Whole electrons as constraints: quartet TaH⁺ as its bond stretches, (5e, 7o)

The bond length is set to r = 1.75, 3.5, 4.4 and 5.6 Å. At each point H is the Coulomb Hamiltonian of 5 electrons in the 7 active orbitals of a ⁴A₂ CASSCF/def2-SVP (core potential on Ta) solution, with 4 inner orbitals (2 a₁, 1 b₁, 1 b₂) kept full. This finite model is defined by its integrals in double precision, and its lower bounds say nothing about the continuum.

The active orbitals are rotated to diagonalize their Löwdin population on one side of the bond, A (Ta), assigned to A if that exceeds ½, and made natural within each side. At 5.6 Å, A has orbitals 1, 2, 3, 4, 5 and 6 of these (C2v labels):
1 (a₁): σ on Ta; Ta 6s 84%, Ta 5d 14%
2 (a₁): σ on Ta; Ta 5d 85%, Ta 6s 14%
3 (a₁): Ta 5dδ
4 (a₂): Ta 5dδ
5 (b₁): Ta 5dπ
6 (b₂): Ta 5dπ
7 (a₁): H 1sσ

E(r) is H's lowest quartet eigenvalue, in millihartree (mEh) from −56.644 hartree, and the stretching energy is E(5.6 Å) − E(1.75 Å). Do the density-matrix lower bounds share out fractions of an electron, and what does it buy to forbid that?

Energy bounds are rounded outwards (lower ones down, upper ones up). The gaps and percentages that follow come from the printed numbers.

⟨H⟩ is linear in the one- and two-electron density matrices (the moments), so its minimum under conditions that every state obeys is a lower bound, here certified in interval arithmetic. The minimizing moments are called the optimum. With annihilators a, occupations n = a†a and their total N, ⟨B†B⟩ ≥ 0 for any linear combination B of monomials aa (D), a†a† (Q) or a†a (G). For aaa (T1) or a†aa (T2), the three-electron terms cancel in ⟨B†B + BB†⟩ ≥ 0. With S_z = S = 3/2, the sum rules are ⟨X(N↑ − 4)⟩ = ⟨X(N↓ − 1)⟩ = ⟨XS₊⟩ = 0 for X = 1 or a†a.

A count K, meaning a sum of occupations with integer coefficients, has integer eigenvalues, so ⟨(K − j)(K − j − 1)⟩ ≥ 0 for every whole j. This cut is linear in the moments. It says that if ⟨K⟩ has the fractional part f, then K's variance is at least f(1 − f), where G only asks for 0.

Full CI gives a numerically exact trial state Ψ, and a stretching energy of 74.573 mEh. Each lower bound below is followed by its gap to the trial energy, as a share of that. N_A counts the active electrons on A, and is listed by its mean and variance (rounded and uncertified).
r | E ≤ | N_A in Ψ | E ≥ by DQG | its N_A | E ≥ by DQG+T1+T2 | its N_A
1.75 Å | 0.130 | 3.888, 0.350 | −1.533 (2.2%) | 3.891, 0.345 | 0.119 (0.015%) | 3.888, 0.350
3.5 Å | 72.228 | 4.009, 0.019 | 62.20 (13%) | 4.008, 0.016 | 71.862 (0.49%) | 4.009, 0.019
4.4 Å | 74.360 | 4.002, 0.002 | 63.60 (14%) | 4.002, 0.002 | 73.811 (0.74%) | 4.002, 0.002
5.6 Å | 74.703 | 4.000, 0.000 | 63.86 (15%) | 4.000, 0.000 | 74.131 (0.77%) | 4.000, 0.000
At 5.6 Å neither optimum clearly breaks the cut for N_A, but other counts can still be too sharp.

At 5.6 Å, Ψ has the leading weights |1111001⟩ 0.823, |1100111⟩ 0.177 (digits are occupations), and the mean occupations 1.00, 1.00, 0.82, 0.82, 0.18, 0.18, 1.00. The DQG optimum has 0.99, 0.75, 0.62, 0.62, 0.51, 0.51, 1.00. A search over coefficients 0 and ±1 now adds, at first one at a time, cuts that are violated by over 0.001 (n with no arrow counts both spins). Each line describes the optimum under the cuts above it, only the first few are shown, and a sum marked ≈ was taken before rounding. From DQG, each line's cut is the best of up to six tried.

From DQG, where E ≥ 63.86:
K = n₁↓ + n₂ + n₃ + n₄ + n₅ + n₆ − n₇ has the mean 2.0876 and the variance 0.0708, below 0.0876×0.9124 = 0.0799 (in Ψ, 2.0502 and 0.0479). Imposing ⟨(K − 2)(K − 3)⟩ ≥ 0 gives E ≥ 63.92, with 0.6% of the gap closed.
K = n₂↓ + n₃ + n₄ − n₇ has the mean 0.301 and the variance 0.158, below 0.301×0.699 = 0.210 (in Ψ, 0.695 and 0.631). Imposing ⟨K(K − 1)⟩ ≥ 0 gives E ≥ 63.95, with 0.8% of the gap closed so far.

At 3.5 Å, the orbitals are 1 [σ on Ta, a₁], 2 [σ on Ta, a₁], 3 [Ta 5dδ, a₁], 4 [Ta 5dδ, a₂], 5 [Ta 5dπ, b₁], 6 [Ta 5dπ, b₂] and 7 [H 1sσ, a₁], with the first 6 on A. Ψ has the leading weights |1111001⟩ 0.810, |1100111⟩ 0.170, |2111000⟩ 0.012, |0111002⟩ 0.0043, and the mean occupations 1.01, 1.00, 0.83, 0.83, 0.17, 0.17, 0.99. The DQG optimum has 0.95, 0.83, 0.62, 0.62, 0.49, 0.49, 0.99.

From DQG, where E ≥ 62.20:
K = n₂↓ + n₃ + n₄ − n₁ − n₇ has the mean 0.062 + 0.622 + 0.622 − 0.948 − 0.992 ≈ −0.634 and, from its terms' variances and covariances, the variance 0.058 + 0.258 + 0.258 + 0.124 + 0.016 + 2(−0.017 − 0.017 + 0.002 + 0.000 − 0.144 − 0.032 + 0.000 − 0.032 + 0.000 − 0.017) ≈ 0.196, below 0.366×0.634 = 0.232 (in Ψ, −0.302 and 0.615). Imposing ⟨K(K + 1)⟩ ≥ 0 gains next to nothing.
K = n₁ + n₂↑ + n₇ has the mean 2.7103 and the variance 0.2015, below 0.7103×0.2897 = 0.2058 (in Ψ, 2.9562 and 0.0420). Imposing ⟨(K − 2)(K − 3)⟩ ≥ 0 gains next to nothing.

The lower bounds after up to 15 such cuts each (at most 12 a round), with the share of each gap that the cut for N_A alone closes, and that all of them close (– if the search found none violated by over 0.001 at the start, or there was no gap):
r | DQG and cuts | N_A alone | all cuts | DQG+T1+T2 and cuts | N_A alone | all cuts
1.75 Å | −1.453 (2.1%) | – | 4.8% | 0.119 (0.015%) | – | –
3.5 Å | 62.23 (13%) | – | 0.3% | 71.862 (0.49%) | – | –
4.4 Å | 63.68 (14%) | – | 0.7% | 73.811 (0.74%) | – | –
5.6 Å | 63.99 (14%) | – | 1.2% | 74.131 (0.77%) | – | –

At 5.6 Å, DQG with cuts (14 s, the whole search included) is still looser than DQG+T1+T2 without (4.1 s). In this orbital space the stretching energy is at least 63.86 − 0.130 = 63.73 mEh by DQG, and at least 74.131 − 0.130 = 74.001 by DQG+T1+T2.